3-state Potts model on the two-sublattice honeycomb lattice, with J₁, J₂, J₂′ and J₄

The infinite two-sublattice honeycomb lattice consists of the integer points (x, y) with x − y ≡ 1 (type A) or 2 (type B) mod 3, with metric R² = x² + xy + y². Each site has one of 3 colours s, and H = Σ J δ(sᵢ, sⱼ), counting each pair once, with couplings labelled by symmetry class.

class | R² | example | pairs per site
1 | 1 | (1,0) to (0,1), A–B | 3/2
2 | 3 | (1,0) to (0,2), A–A | 3/2
2′ | 3 | (2,0) to (0,1), B–B | 3/2
4 | 7 | (−2,0) to (0,1), A–B | 3

Bound the ground-state energy per site, E₀, for (J₁, J₂, J₂′, J₄) = (5, 1, −1, −1), (8, 3, 2, 1), (5, 1, 4, 3) and (4, 2, 1, 1).

With spatial averages P = ⟨δ(sᵢ, sⱼ)⟩, the energy per site is E = (3/2)J₁P₁ + (3/2)J₂P₂ + (3/2)J₂′P₂′ + 3J₄P₄. An inequality that holds in every state of a small cluster can be averaged over all the cluster's symmetry images. That makes it a linear constraint on these moments in any configuration, periodic or not. Below, a, b, c, … are the values on a cluster's sites, in order, and brackets give the classes of their pairs. Each step adds a constraint that the last optimum violates, and minimizes E again. The steps were picked from a wider search, with the final certificate known.

For (5, 1, −1, −1), E = (15/2)P₁ + (3/2)P₂ − (3/2)P₂′ − 3P₄. Term by term, E ≥ −9/2 at the moments (P₁, P₂, P₂′, P₄) = (0, 0, 1, 1).
On the triangle a (−1,0), b (0,1), c (0,2) [bc in class 1; ab in 2′; ac in 4], weights −1, 1, 1 give ⟨Σ N²⟩ = 3 + 2P₁ − 2P₂′ − 2P₄ ≥ 1, or L₁ = 1 + P₁ − P₂′ − P₄ ≥ 0. Here N is the total weight of the sites of one colour, and 3 integers with a given sum have the least Σ N² when as equal as possible. It was −1 at the last optimum; now linear programming gives E ≥ −3 at (0, 0, 0, 1).
On the triangle a (1,0), b (3,1), c (0,2) [ac in 2; ab, bc in 4], weights 1, −1, 1 give ⟨Σ N²⟩ = 3 + 2P₂ − 4P₄ ≥ 1, or L₂ = 1 + P₂ − 2P₄ ≥ 0. It was −1; now E ≥ −9/4 at (0, 0, 1/2, 1/2).
On the centred triangle a (1,0), b (−1,1), c (0,1), d (0,2) [ac, bc, cd in 1; ab, ad, bd in 2], unit weights give ⟨Σ N²⟩ = 4 + 6P₁ + 6P₂ ≥ 4+1+1, or L₃ = −1 + 3P₁ + 3P₂ ≥ 0. It was −1; now E ≥ −2 at (0, 1/3, 1/3, 2/3).
The certificate is E + 2 = (3/2)L₁ + (3/4)L₂ + (1/4)L₃ + (21/4)P₁, in which no term is negative. From above, a search of periodic cells suggests colour 1 where x − y ≡ 1, 5 mod 9; colour 2 for 2, 7; otherwise colour 3 (6-site cell). Per cell 0 of 9, 3 of 9, 3 of 9 and 12 of 18 pairs are alike, which matches the optimum, so E₀ = −2.
Relative to the ordering energy (a uniformly random configuration’s energy minus this one’s), 3/2 + 2 = 7/2, the gap went 71%, 29%, 7.1%, 0, and dropping one constraint reopens it to 29% (L₁), 14% (L₂) or 7.1% (L₃). For general couplings the multipliers are −3J₂′/2 on L₁, (3J₂′ − 6J₄)/4 on L₂, (2J₂ − J₂′ + 2J₄)/4 on L₃ and (6J₁ − 6J₂ + 9J₂′ − 6J₄)/4 on P₁. Varying J₄ alone, the proof holds for −3/2 ≤ J₄ ≤ −1/2. Above −1/2 the structure is beaten by colour 1 where x − y ≡ 1 mod 6; colour 2 for 4; otherwise colour 3 (4-site cell), with moments (0, 1/3, 1, 0).

For (8, 3, 2, 1), E = 12P₁ + (9/2)P₂ + 3P₂′ + 3P₄. With L₁ to L₃, E ≥ 3/2 at (0, 1/3, 0, 0).
On the parallelogram a (1,0), b (2,0), c (−1,1), d (0,1) [ab, ad, cd in 1; ac in 2; bd in 2′; bc in 4], unit weights give ⟨Σ N²⟩ = 4 + 6P₁ + 2P₂ + 2P₂′ + 2P₄ ≥ 4+1+1, or L₄ = −1 + 3P₁ + P₂ + P₂′ + P₄ ≥ 0. It was −2/3; now E ≥ 7/2 at (0, 1/3, 0, 2/3).
The certificate is E − 7/2 = (1/2)L₃ + 3L₄ + (3/2)P₁. Take colour 1 at (1,0), (5,0), (1,2), (1,6); colour 2 at (4,0), (0,1), (2,1), (5,1), (0,4), (1,5); otherwise colour 3, with periods (2,2), (6,−6) (16-site cell). Per cell 0 of 24, 8 of 24, 8 of 24 and 16 of 48 pairs are alike, and the moments are (0, 1/3, 1/3, 1/3), so E₀ = 7/2.
Relative to the ordering energy, 15/2 − 7/2 = 4, the gap went 50%, 0, and dropping one constraint reopens it to 13% (L₃) or 50% (L₄). The simpler choice of colour 1 at (1,0), (1,2); colour 2 at (2,1), (0,2), (1,3); otherwise colour 3, with periods (2,2), (−2,4) (8-site 2×2 cell) has moments (0, 1/2, 1/2, 0), so the certificate's nonzero term is L₃ = 1/2, and it lies (1/2)·(1/2) = 1/4 above the lower bound.

For (5, 1, 4, 3), E = (15/2)P₁ + (3/2)P₂ + 6P₂′ + 9P₄. With L₁ to L₄, E ≥ 3/2 at (0, 1, 0, 0).
On the centred triangle a (1,−1), b (1,0), c (2,0), d (0,1) [ab, bc, bd in 1; ac, ad, cd in 2′], unit weights give ⟨Σ N²⟩ = 4 + 6P₁ + 6P₂′ ≥ 4+1+1, or L₅ = −1 + 3P₁ + 3P₂′ ≥ 0. It was −1; now E ≥ 5/2 at (1/3, 0, 0, 0).
On a (1,−1), b (−1,0), c (0,1), d (0,2) [cd in 1; ab, ac, bc in 2′; ad, bd in 4], unit weights give ⟨Σ N²⟩ = 4 + 2P₁ + 6P₂′ + 4P₄ ≥ 4+1+1, or L₆ = −1 + P₁ + 3P₂′ + 2P₄ ≥ 0. It was −2/3; now E ≥ 3 at (0, 2/3, 1/3, 0).
On a (2,−2), b (3,−2), c (0,−1), d (1,−1), e (3,−1), f (−1,0), g (2,0), k (−1,1), l (0,1), m (2,1), o (0,2), p (1,2), with [ab] for δ(a, b), add these lines, whose means follow the arrows:
  [ab] + [ad] + [be] + [cd] + [cf] + [eg] + [fk] + [gm] + [kl] + [lo] + [mp] + [op] → 12P₁
  [ae] + [ck] + [mo] → 3P₂
  [bd] + [bg] + [df] + [dg] + [dl] + [fl] + [gl] + [gp] + [lp] → 9P₂′
  2([al] + [cg] + [dm] + [do] + [el] + [gk]) + [af] + [bc] + [bm] + [ep] + [fo] + [kp] → 18P₄
Over 3¹² states the least sum is 6, so L₇ = −2 + 4P₁ + P₂ + 3P₂′ + 6P₄ ≥ 0. It was −1/3; now E ≥ 7/2 at (0, 3/5, 1/3, 1/15).
The certificate is E − 7/2 = (1/2)L₅ + (3/2)L₇. Take colour 1 where x − y ≡ 2 mod 6; colour 2 for 5; otherwise colour 3 (4-site cell). Per cell 0 of 6, 6 of 6, 2 of 6 and 0 of 12 pairs are alike, and the moments are (0, 1, 1/3, 0), so E₀ = 7/2.
Relative to the ordering energy, 8 − 7/2 = 9/2, the gap went 44%, 22%, 11%, 0, and dropping one constraint reopens it to 2.0% (L₅) or 11% (L₇). The simpler choice of colour 2 on type A and colour 1 on type B has moments (0, 1, 1, 0), so the certificate's nonzero terms are L₅ = 2 and L₇ = 2, and it lies (1/2)·2 + (3/2)·2 = 4 above the lower bound.

For (4, 2, 1, 1), E = 6P₁ + 3P₂ + (3/2)P₂′ + 3P₄. With L₁ to L₇, E ≥ 2 at (0, 1/3, 2/3, 0).
On a (0,−2), b (2,−2), c (0,−1), d (1,−1), e (−2,0), f (−1,0), g (1,0), k (2,0), l (−1,1), m (0,1), o (−2,2), p (0,2), add:
  7([cd] + [cf] + [dg] + [fl] + [gm] + [lm]) + 6([bd] + [ef] + [mp]) + [ac] + [gk] + [lo] → 63P₁
  4([bc] + [bg] + [ce] + [cg] + [cl] + [el] + [gl] + [gp] + [lp]) → 36P₂
  3([df] + [dm] + [fm]) → 9P₂′
  3([bf] + [bm] + [de] + [dp] + [em] + [fp]) + [ag] + [al] + [ck] + [co] + [go] + [kl] → 24P₄
Over 3¹² states the least sum is 21, so L₈ = −7 + 21P₁ + 12P₂ + 3P₂′ + 8P₄ ≥ 0. It was −1; now E ≥ 285/134 at (12/67, 11/67, 15/67, 5/67).
On a (0,−1), b (1,0), c (2,0), d (−1,1) [bc in 1; ab, ad, bd in 2; ac, cd in 4], unit weights give ⟨Σ N²⟩ = 4 + 2P₁ + 6P₂ + 4P₄ ≥ 4+1+1, or L₉ = −1 + P₁ + 3P₂ + 2P₄ ≥ 0. It was −12/67; now E ≥ 111/52 at (3/26, 7/26, 9/26, 1/26).
On the sites of L₇, add:
  [ab] + [ad] + [be] + [cd] + [cf] + [eg] + [fk] + [gm] + [kl] + [lo] + [mp] + [op] → 12P₁
  [ac] + [ae] + [ck] + [em] + [ko] + [mo] → 6P₂
  [bd] + [bg] + [df] + [fl] + [gp] + [lp] → 6P₂′
  [af] + [al] + [bc] + [bm] + [cg] + [dm] + [do] + [el] + [ep] + [fo] + [gk] + [kp] → 12P₄
Over 3¹² states the least sum is 6, so L₁₀ = −1 + 2P₁ + P₂ + P₂′ + 2P₄ ≥ 0. It was −1/13; now E ≥ 13/6 at (0, 4/9, 5/9, 0).
On a cluster of 9 sites, optimized weights (not listed), checked on all 3⁹ states, give L₁₁ = −20 + 64P₁ + 29P₂ + 11P₂′ + 24P₄ ≥ 0. It was −1; now E ≥ 131/60 at (1/10, 23/90, 31/90, 1/10).
The certificate is E − 131/60 = (3/10)L₄ + (2/15)L₈ + (37/60)L₁₀ + (1/60)L₁₁. Take colour 1 at (1,0), (1,2); colour 2 at (2,1), (0,2), (1,3); otherwise colour 3, with periods (2,2), (−2,4) (8-site 2×2 cell). Per cell 0 of 12, 6 of 12, 6 of 12 and 0 of 24 pairs are alike, and the moments are (0, 1/2, 1/2, 0), so 131/60 ≤ E₀ ≤ 9/4. The gap, (2/15)·(1/2) = 1/15, comes from L₈ = 1/2. The search did not close it.
Relative to the ordering energy, 9/2 − 9/4 = 9/4, the gap went 11%, 5.5%, 5.1%, 3.7%, 3.0%, and dropping one constraint widens it to 3.7% (L₄), 3.4% (L₈), 4.9% (L₁₀) or 3.7% (L₁₁). The simpler choice of colour 1 where x − y ≡ 1 mod 6; colour 2 for 4; otherwise colour 3 (4-site cell) has moments (0, 1/3, 1, 0), so the certificate's nonzero terms are L₄ = 1/3, L₁₀ = 1/3 and L₁₁ = 2/3, and it lies (3/10)·(1/3) + (37/60)·(1/3) + (1/60)·(2/3) = 19/60 above the lower bound.

The searches whose results were kept took 1 s.